Completing the square for a linear rotor in an axial field

(a) A linear rotor has H = L² + V with V = −10 cos θ + 2 cos²θ, in units of its rotational constant. E₀ is its lowest energy with L_z = 1. Bound E₀ from below by factorizing H, and from above by a trial state.
(b) As in (a), with V = −10 cos θ + 4 cos²θ.

Bounds are rounded outwards (lower ones down, upper ones up). Gaps, and the percentages by which bounds miss, come from the rounded numbers as printed.

(a) Writing ψ = f(θ) sin θ e^(iϕ) turns H into −∇² + V on f, where ∇²f = f″ + 3f′ cot θ, with weight sin³θ, and V gains the constant 2. With c = cos θ ∈ [−1, 1] and the constant 2 included, V = 2c² − 10c + 2.

For real W(θ), integrating ‖f′ + Wf‖² by parts gives H = A†A + U, with A = d/dθ + W and U = V + div W − W², where div W = W′ + 3W cot θ. As A†A ≥ 0, E₀ ≥ inf U, and a number lies under U if the difference can be written with no negative term.

With W = a sin θ, U = (a² + 2)c² + (4a − 10)c + 2 − a², and inf U is largest near a = 1.44. For W = (3/2) sin θ,
  div W = 6c and W² = 9/4 − 9c²/4
  U = 17c²/4 − 4c − 1/4
  U + 81/68 = 17c²/4 − 4c + 16/17 = (17/4)(c − 8/17)² ≥ 0
so E₀ ≥ −81/68 > −1.192.

With W = (bc + a) sin θ, U = b²c⁴ + 2abc³ + (a² − b² + 5b + 2)c² + (−2ab + 4a − 10)c − a² − b + 2, and inf U is largest near a = 1.78 and b = −0.488. For W = (177/100 − 12c/25) sin θ,
  div W = −12c²/5 + 177c/25 + 12/25 and W² = −144c⁴/625 + 1062c³/625 − 1161c²/400 − 1062c/625 + 31329/10000
  U = 144c⁴/625 − 1062c³/625 + 1001c²/400 − 763c/625 − 6529/10000
  U + 17/20 = (c − 3/8)²[(1 − c)(162/125 − 144c/625) + 1719/80000] + (1 − c)(3271/320000 − c/128) + 329/204800 ≥ 0
so E₀ ≥ −17/20 = −0.85.

Upper bound. The mean energy of any trial state is at least E₀. Take f = 1 + c, so that f′ = −sin θ. Averaging over the normalized measure, ⟨cⁿ⁺²⟩/⟨cⁿ⟩ = (n + 1)/(n + 5) and odd moments vanish, so ⟨c²⟩ = 1/5 and ⟨c⁴⟩ = 3/35. Then
  norm = ⟨c² + 2c + 1⟩ = 1/5 + 1 = 6/5
  kinetic = ⟨−c² + 1⟩ = −1/5 + 1 = 4/5
  potential = ⟨2c⁴ − 6c³ − 16c² − 6c + 2⟩ = 6/35 − 16/5 + 2 = −36/35
and E₀ ≤ (4/5 − 36/35)/(6/5) = −4/21 < −0.190.

A more flexible state does better. Take f = 1 + 2c + 4c²/3, so that f′ = (−8c/3 − 2) sin θ. With ⟨c⁶⟩ = 1/21 as well,
  norm = ⟨16c⁴/9 + 16c³/3 + 20c²/3 + 4c + 1⟩ = 16/105 + 4/3 + 1 = 87/35
  kinetic = ⟨−64c⁴/9 − 32c³/3 + 28c²/9 + 32c/3 + 4⟩ = −64/105 + 28/45 + 4 = 1264/315
  potential = ⟨32c⁶/9 − 64c⁵/9 − 328c⁴/9 − 48c³ − 74c²/3 − 2c + 2⟩ = 32/189 − 328/105 − 74/15 + 2 = −5564/945
and E₀ ≤ (1264/315 − 5564/945)/(87/35) = −1772/2349 < −0.754.

So −0.850 ≤ E₀ ≤ −0.754, a gap of 1.3% of the height above the bottom of the well (7.23). Numerically (uncertified) E₀ ≈ −0.7747. On the same scale the lower bounds −1.192 and −0.850 miss it by 5.8% and 1.0%, and the upper bounds −0.190 and −0.754 by 8.1% and 0.29%. In the numerical state, and for the last W, ⟨A†A⟩ makes up 6% of E₀ + 17/20 and ⟨U + 17/20⟩ the other 94%.

(b) With c = cos θ ∈ [−1, 1] and the constant 2 included, V = 4c² − 10c + 2.

With W = a sin θ, U = (a² + 4)c² + (4a − 10)c + 2 − a², and inf U is largest near a = 1.21. For W = (4/3) sin θ,
  div W = 16c/3 and W² = 16/9 − 16c²/9
  U = 52c²/9 − 14c/3 + 2/9
  U + 3/4 = 52c²/9 − 14c/3 + 35/36 = (52/9)(c − 21/52)² + 7/234 ≥ 0
so E₀ ≥ −3/4 = −0.75.

With W = (bc + a) sin θ, U = b²c⁴ + 2abc³ + (a² − b² + 5b + 4)c² + (−2ab + 4a − 10)c − a² − b + 2, and inf U is largest near a = 1.65 and b = −0.690. For W = (41/25 − 17c/25) sin θ,
  div W = −17c²/5 + 164c/25 + 17/25 and W² = −289c⁴/625 + 1394c³/625 − 1392c²/625 − 1394c/625 + 1681/625
  U = 289c⁴/625 − 1394c³/625 + 1767c²/625 − 756c/625 − 6/625
  U + 22/125 = (c − 1/3)²[(1 − c)(2737/1875 − 289c/625) + 13/375] + (4c/16875 + 2/5625) ≥ 0
so E₀ ≥ −22/125 = −0.176.

Upper bound. Take f = 1 + 3c/2, so that f′ = −(3/2) sin θ. Averaging over the normalized measure, ⟨cⁿ⁺²⟩/⟨cⁿ⟩ = (n + 1)/(n + 5) and odd moments vanish, so ⟨c²⟩ = 1/5 and ⟨c⁴⟩ = 3/35. Then
  norm = ⟨9c²/4 + 3c + 1⟩ = 9/20 + 1 = 29/20
  kinetic = ⟨−9c²/4 + 9/4⟩ = −9/20 + 9/4 = 9/5
  potential = ⟨9c⁴ − 21c³/2 − 43c²/2 − 4c + 2⟩ = 27/35 − 43/10 + 2 = −107/70
and E₀ ≤ (9/5 − 107/70)/(29/20) = 38/203 < 0.188.

A more flexible state does better. Take f = 1 + 11c/6 + c², so that f′ = (−2c − 11/6) sin θ. With ⟨c⁶⟩ = 1/21 as well,
  norm = ⟨c⁴ + 11c³/3 + 193c²/36 + 11c/3 + 1⟩ = 3/35 + 193/180 + 1 = 2719/1260
  kinetic = ⟨−4c⁴ − 22c³/3 + 23c²/36 + 22c/3 + 121/36⟩ = −12/35 + 23/180 + 121/36 = 991/315
  potential = ⟨4c⁶ + 14c⁵/3 − 119c⁴/9 − 569c³/18 − 395c²/18 − 8c/3 + 2⟩ = 4/21 − 17/15 − 79/18 + 2 = −2099/630
and E₀ ≤ (991/315 − 2099/630)/(2719/1260) = −234/2719 < −0.086.

So −0.176 ≤ E₀ ≤ −0.086, a gap of 1.5% of the height above the bottom of the well (5.91). Numerically (uncertified) E₀ ≈ −0.0881. On the same scale the lower bounds −0.750 and −0.176 miss it by 11% and 1.5%, and the upper bounds 0.188 and −0.086 by 4.7% and 0.036%. In the numerical state, and for the last W, ⟨A†A⟩ makes up 7% of E₀ + 22/125 and ⟨U + 22/125⟩ the other 93%.